Where Temple's bound loses for ¹A₁, ³A₁ and ³B₂ in LiHeH₂⁵⁺ (triangle with a tail, R = 1.25 bohr)

Two electrons move in the continuum around fixed nuclei: H(1), H(2) and Li form an equilateral triangle of side R, and He is a distance R beyond Li, on the line from the triangle's centre, where R = 1.25. In atomic units Ĥ = h₁ + h₂ + 1/r₁₂, with h = −∇²/2 − 1/r_H(1) − 1/r_H(2) − 3/r_Li − 2/r_He. Energies omit the nuclear repulsion, 1/1.25 + 2·3/1.25 + 6/1.25 + 2·2/2.415 ≈ 12.056. The point group is C2v, with H(1) at (0, 0.63, −1.13), H(2) at (0, −0.63, −1.13), Li at (0, 0, −0.05) and He at (0, 0, 1.20). In each of the sectors ¹A₁ (totally symmetric), ³A₁ and ³B₂ (transforming like y), the levels are E₀ ≤ E₁ ≤ …, with each multiplet counted once. How is a trial function's residual spread over kinetic energy, and what does weighting it gain?

Bounds are rounded outwards (lower ones and ρ down, upper ones up), and gaps and percentages come from the printed numbers. Gaps, w and w·m are rounded up, and shares of ‖r‖² down.

Certified lower bounds on the levels of h include −7.727 (1a₁), −5.043 (2a₁), −4.028 (3a₁), −3.767 (1b₂), −2.768 (4a₁), −2.710 (2b₂) and −1.996 (3b₂). Their sums bound the levels of Ĥ, as the repulsion is positive. Bazley's projection, 1/r₁₂ ≥ (Q r₁₂ Q)⁻¹ with Q spanned by the pairs of 43 orbitals, restores part of it:

sector | some low configurations without repulsion | Bazley's E₀ ≥ | Bazley's E₁ ≥
¹A₁ | (1a₁)² −15.454, 1a₁ 2a₁ −12.770, 1a₁ 3a₁ −11.755 | −13.876 | −11.825
³A₁ | 1a₁ 2a₁ −12.770, 1a₁ 3a₁ −11.755, 1a₁ 4a₁ −10.495 | −11.990 | −11.013
³B₂ | 1a₁ 1b₂ −11.494, 1a₁ 2b₂ −10.437, 1a₁ 3b₂ −9.723 | −10.699 | −9.819

For a normalized ψ of K symmetrized correlated Gaussians, λ = ⟨Ĥ⟩ is an upper bound and r = (Ĥ − λ)ψ is the residual. If λ < ρ ≤ E₁, then (Ĥ − E₀)(Ĥ − ρ) ≥ 0, which gives Temple's E₀ ≥ λ − ‖r‖²/(ρ − λ). Even with half its kinetic energy, h is certified to stay above −13.2. So with T the electrons' kinetic energy and any s > 0, Ĥ + c ≥ (T + s)/2 for c = 26.4 + s/2. Dividing the product by Ĥ + c discounts the residual's short wavelengths, and gives the weighted bound E₀ ≥ λ − μ(ρ + c)/(ρ − λ) for a certified μ ≥ 2⟨r|(T + s)⁻¹|r⟩. Both norms are rounded up far enough to cover the rounding of λ.

Both norms come from m(t) = ⟨r|exp(−tT)|r⟩, in which kinetic energies above about 1/t are damped: ‖r‖² = m(0), and μ must be at least 2∫exp(−st)m(t)dt over t > 0. That integrand is convex, so trapezoids overestimate it, and any μ ≥ Σ w·m will do. The weight w is exp(−st) times the lengths of the intervals beside t, with 2/s for the unbounded one. Each sector's first table has m for several bases, and that sum for the largest, all rounded up. Its second compares some smaller bases' gaps with their error, estimated by the height δ of their λ above the best one.

¹A₁ has ρ = −11.825, s = 5 and c = 28.9:

t | m, K = 16 | m, K = 64 | m, K = 256 | w | w·m
0 | 8.70 | 2.12 | 0.358 | 1.00×10⁻⁶ | 3.58×10⁻⁷
1×10⁻⁶ | not computed | not computed | 0.0233 | 5.00×10⁻⁶ | 1.17×10⁻⁷
5×10⁻⁶ | not computed | not computed | 0.00779 | 1.90×10⁻⁵ | 1.49×10⁻⁷
2×10⁻⁵ | not computed | 0.262 | 0.00298 | 9.50×10⁻⁵ | 2.84×10⁻⁷
0.0001 | 2.40 | 0.0906 | 0.000908 | 0.000480 | 4.36×10⁻⁷
0.0005 | 1.09 | 0.0235 | 0.000271 | 0.00190 | 5.15×10⁻⁷
0.002 | 0.489 | 0.00806 | 9.26×10⁻⁵ | 0.00941 | 8.72×10⁻⁷
0.01 | 0.131 | 0.00218 | 2.16×10⁻⁵ | 0.0457 | 9.88×10⁻⁷
0.05 | 0.0238 | 0.000421 | 2.96×10⁻⁶ | 0.148 | 4.39×10⁻⁷
0.2 | 0.00326 | 4.56×10⁻⁵ | 2.89×10⁻⁷ | 0.203 | 5.87×10⁻⁸

The sum is at most 4.22×10⁻⁶. With μ = 4.22×10⁻⁶ and λ = −13.7542077 the gap is 4.22×10⁻⁶·17.075/1.9292077 ≤ 0.0000374, against Temple's 0.358/1.9292077 ≤ 0.186. So E₀ ∈ [−13.7542451, −13.7542077].

K | λ | δ | ‖r‖² | μ | Temple gap/δ | weighted gap/δ
2 | −13.468 | 0.286 | 36.7 | 0.453 | 78 | 16
4 | −13.639 | 0.115 | 25.5 | 0.196 | 122 | 16
8 | −13.714 | 0.0402 | 18.3 | 0.0813 | 241 | 18
32 | −13.7529 | 0.00131 | 3.95 | 0.00313 | 1564 | 21
64 | −13.75405 | 0.000158 | 2.12 | 0.000404 | 6956 | 23

³A₁ has ρ = −11.013, s = 5 and c = 28.9:

t | m, K = 16 | m, K = 64 | m, K = 256 | w | w·m
0 | 10.2 | 2.09 | 0.293 | 1.00×10⁻⁶ | 2.93×10⁻⁷
1×10⁻⁶ | not computed | not computed | 0.0216 | 5.00×10⁻⁶ | 1.08×10⁻⁷
5×10⁻⁶ | not computed | not computed | 0.00849 | 1.90×10⁻⁵ | 1.62×10⁻⁷
2×10⁻⁵ | not computed | 0.406 | 0.00347 | 9.50×10⁻⁵ | 3.30×10⁻⁷
0.0001 | 4.50 | 0.137 | 0.00122 | 0.000480 | 5.86×10⁻⁷
0.0005 | 1.80 | 0.0435 | 0.000439 | 0.00190 | 8.35×10⁻⁷
0.002 | 0.614 | 0.0154 | 0.000167 | 0.00941 | 1.58×10⁻⁶
0.01 | 0.174 | 0.00399 | 4.90×10⁻⁵ | 0.0457 | 2.24×10⁻⁶
0.05 | 0.0403 | 0.000770 | 8.99×10⁻⁶ | 0.148 | 1.34×10⁻⁶
0.2 | 0.00596 | 9.16×10⁻⁵ | 1.01×10⁻⁶ | 0.203 | 2.06×10⁻⁷

The sum is at most 7.68×10⁻⁶. With μ = 7.68×10⁻⁶ and λ = −11.970637 the gap is 7.68×10⁻⁶·17.887/0.957637 ≤ 0.000144, against Temple's 0.293/0.957637 ≤ 0.306. So E₀ ∈ [−11.970781, −11.970637].

K | λ | δ | ‖r‖² | μ | Temple gap/δ | weighted gap/δ
2 | −11.493 | 0.478 | 30.0 | 0.654 | 131 | 51
4 | −11.796 | 0.175 | 22.3 | 0.220 | 163 | 29
8 | −11.903 | 0.0676 | 16.0 | 0.116 | 266 | 34
16 | −11.957 | 0.0136 | 10.2 | 0.0276 | 794 | 38

³B₂ has ρ = −9.819, s = 5 and c = 28.9:

t | m, K = 16 | m, K = 64 | m, K = 256 | w | w·m
0 | 6.77 | 1.67 | 0.312 | 5.00×10⁻⁶ | 1.56×10⁻⁶
5×10⁻⁶ | not computed | not computed | 0.0157 | 2.00×10⁻⁵ | 3.14×10⁻⁷
2×10⁻⁵ | not computed | 0.242 | 0.00672 | 9.50×10⁻⁵ | 6.39×10⁻⁷
0.0001 | 2.35 | 0.0966 | 0.00227 | 0.000480 | 1.09×10⁻⁶
0.0005 | 0.860 | 0.0382 | 0.000836 | 0.00190 | 1.59×10⁻⁶
0.002 | 0.416 | 0.0161 | 0.000379 | 0.00941 | 3.57×10⁻⁶
0.01 | 0.141 | 0.00479 | 0.000137 | 0.0457 | 6.27×10⁻⁶
0.05 | 0.0351 | 0.000990 | 2.67×10⁻⁵ | 0.148 | 3.96×10⁻⁶
0.2 | 0.00602 | 0.000132 | 2.96×10⁻⁶ | 0.203 | 6.01×10⁻⁷

The sum is at most 1.96×10⁻⁵. With μ = 1.96×10⁻⁵ and λ = −10.681336 the gap is 1.96×10⁻⁵·19.081/0.862336 ≤ 0.000434, against Temple's 0.312/0.862336 ≤ 0.362. So E₀ ∈ [−10.681770, −10.681336].

K | λ | δ | ‖r‖² | μ | Temple gap/δ | weighted gap/δ
2 | −10.419 | 0.262 | 22.7 | 0.362 | 144 | 44
4 | −10.554 | 0.127 | 16.1 | 0.148 | 172 | 30
8 | −10.641 | 0.0403 | 10.7 | 0.0639 | 323 | 37
16 | −10.670 | 0.0113 | 6.77 | 0.0202 | 704 | 40
32 | −10.6794 | 0.00194 | 3.25 | 0.00413 | 1947 | 47

At most 2.72 m(t) of ‖r‖² can lie at kinetic energies T < 1/t, so the rest lies higher. That share is shown for the largest basis, using a lower bound on its ‖r‖². The table also gives the factors by which the error and the two norms fall as K grows, and the enclosure's width relative to the ionization energy (the ion's ground energy, from a separate trial function, less this level's upper bound: −7.723 + 13.754 = 6.031 for ¹A₁, −7.723 + 11.970 = 4.247 for ³A₁, −7.723 + 10.681 = 2.958 for ³B₂).

sector | share of ‖r‖² | K | δ falls by | μ by | ‖r‖² by | width | seconds for the largest basis
¹A₁ | 1 − 2.72·0.0233/0.356 ≥ 82% at T > 1000000 | 8 → 64 | 254 | 201 | 8.6 | 0.00062% | 48
³A₁ | 1 − 2.72·0.0216/0.292 ≥ 79% at T > 1000000 | 4 → 16 | 13 | 8.0 | 2.2 | 0.0034% | 51
³B₂ | 1 − 2.72·0.0157/0.311 ≥ 86% at T > 200000 | 8 → 32 | 21 | 15 | 3.3 | 0.015% | 55